The monomer–dimer gas on the close-packed triangular bilayer with two types of bond

The infinite close-packed triangular bilayer has sites A and B in each cell (r₁,r₂). With a bare letter meaning cell 0, the bonds of type 1 are the translates of A–A(1,0), A–A(0,1), A–A(1,−1), A–B, A–B(−1,0) and A–B(0,−1); those of type 2 are the translates of B–B(1,0), B–B(0,1) and B–B(1,−1). Dimers cover bonds, no two sharing a site, with activity 3z on type 1 and z on type 2, where z = 1/2. Bound the pressure p = lim (ln Z)/N per site.

Bounds are rounded outwards (lower ones down, upper ones up), and the gaps between them come from the printed numbers.

By Heilmann–Lieb the matching polynomial's roots are real, with squares x ≤ 4×24 = 96, as a path continues along bonds of total weight at most 24. So p is the mean of g(x) = ½ ln(1 + (1/2)x), whose derivatives alternate in sign. By Godsil, ⟨xᵏ⟩ counts closed walks of length 2k on the tree of self-avoiding paths, each outward step weighted by its activity over z.

From A, the paths of 1, 2, … steps weigh 27, 540, 9774, 171558, and the closed walks of 2, 4, … steps 27, 27² + 6×3×24 + 3×3×12 = 1269, 27³ + 2×27×540 + 6×3×24² + 3×3×12² + 9774 = 70281, then 4216617 and 265234527.
From B, the paths of 1, 2, … steps weigh 15, 300, 5970, 110886, and the closed walks of 2, 4, … steps 15, 15² + 3×3×24 + 6×14 = 525, 15³ + 2×15×300 + 3×3×24² + 6×14² + 5970 = 24705, then 1345137 and 79532835.
With ten rings of 3 bonds per cell, of total weight 164, the mean first departs from that on the tree of all non-reversing paths at k = 3: 47985 − 6×164/2 = 47493.

For k = 0, 1, …, the moments mₖ = ⟨xᵏ⟩ begin 1, 21, 897, 47493, 2780877, 172383681, 11080366671, 730201384017. The means of (96 − x)xᵏ begin 75, 1119, 38619, 1778451, 94580511, 5468466705.

A Gauss, Radau or Lobatto rule replaces the spectrum by a few weighted nodes with the same moments up to order K, fixing none, one or both ends of x's range as nodes. The others are the roots of a polynomial that is orthogonal under the weight which vanishes at those ends. The rule integrates a Hermite interpolant of g, whose remainder has one sign, so rules with a node at 0 give lower bounds and the others upper bounds.
K = 1: Lobatto gives (25/32) g(0) + (7/32) g(96), so p ≥ 0.425.
   Gauss gives g(21), so p ≤ 1.222.
K = 2: Radau gives (152/299) g(0) + (147/299) g(299/7), so p ≥ 0.763.
   Radau gives 0.9250 g(373/25) + (152/2027) g(96) ≈ 0.988 + 0.146, so p ≤ 1.134.
K = 3: Lobatto gives 0.4435 g(0) + 0.5273 g(34.51) + 0.02918 g(96) ≈ 0 + 0.7658 + 0.0568, so p ≥ 0.822.
   Gauss, from the roots of 19x² − 1194x + 8031, gives 0.719286 g(7.65977) + 0.2807136 g(55.18233) ≈ 0.566374 + 0.470630, so p ≤ 1.038.
K = 4: Radau, from the roots of 5354x² − 438811x + 6635045, gives 0.3350 g(0) + 0.4815 g(20.00) + 0.1835 g(61.96) ≈ 0 + 0.577 + 0.318, so p ≥ 0.895.
   Radau, from the roots of 45674x² − 2504699x + 13851653, gives 0.66435 g(6.240) + 0.32421 g(48.60) + 0.011437 g(96) ≈ 0.4703 + 0.5237 + 0.0223, so p ≤ 1.017.
K = 5: Lobatto, from the roots of x² − 74.51x + 982.1, gives 0.30655 g(0) + 0.47091 g(17.11) + 0.21815 g(57.40) + 0.0043908 g(96) ≈ 0 + 0.5314 + 0.3699 + 0.0085, so p ≥ 0.909.
   Gauss, from the roots of 555638x³ − 56056514x² + 1349477537x − 4445250753, gives 0.5397 g(3.902) + 0.3288 g(31.14) + 0.1315 g(65.85) ≈ 0.292 + 0.462 + 0.232, so p ≤ 0.986.

Gaps are relative to the last row's midpoint, p ≈ 0.954.
K | p ≥ | p ≤ | gap/p
6 | 0.931 | 0.979 | 5.0%
7 | 0.936 | 0.967 | 3.2%
8 | 0.944 | 0.964 | 2.1%
These rules and 8 exact moments took 1 s. The Mayer series begins 21/4 − 897/16 + 15831/16 − 2780877/128 ≈ −20787, with growing terms. At K = 8, knowing only x ≤ 192 gives p ≤ 0.966, and having no ceiling p ≤ 0.967, which multiply the gap by 1.1 and 1.2.

The covered share of the sites is ρ = ⟨zx/(1 + zx)⟩. Its derivatives in x alternate too, and the rules without the top node are Padé approximants. These are the first few.
ρ ≤ 21z/(1 + 21z) ≤ 0.9131
ρ ≥ 147z/(7 + 299z) ≥ 0.4696
ρ ≤ (399z + 8031z²)/(19 + 1194z + 8031z²) ≤ 0.8413
ρ ≥ (112434z + 4412493z²)/(5354 + 438811z + 6635045z²) ≥ 0.6155
K = 8 gives 0.702 ≤ ρ ≤ 0.760. The Bethe approximation, which ignores rings, gives p ≈ 0.9568, and that is not excluded by the bounds.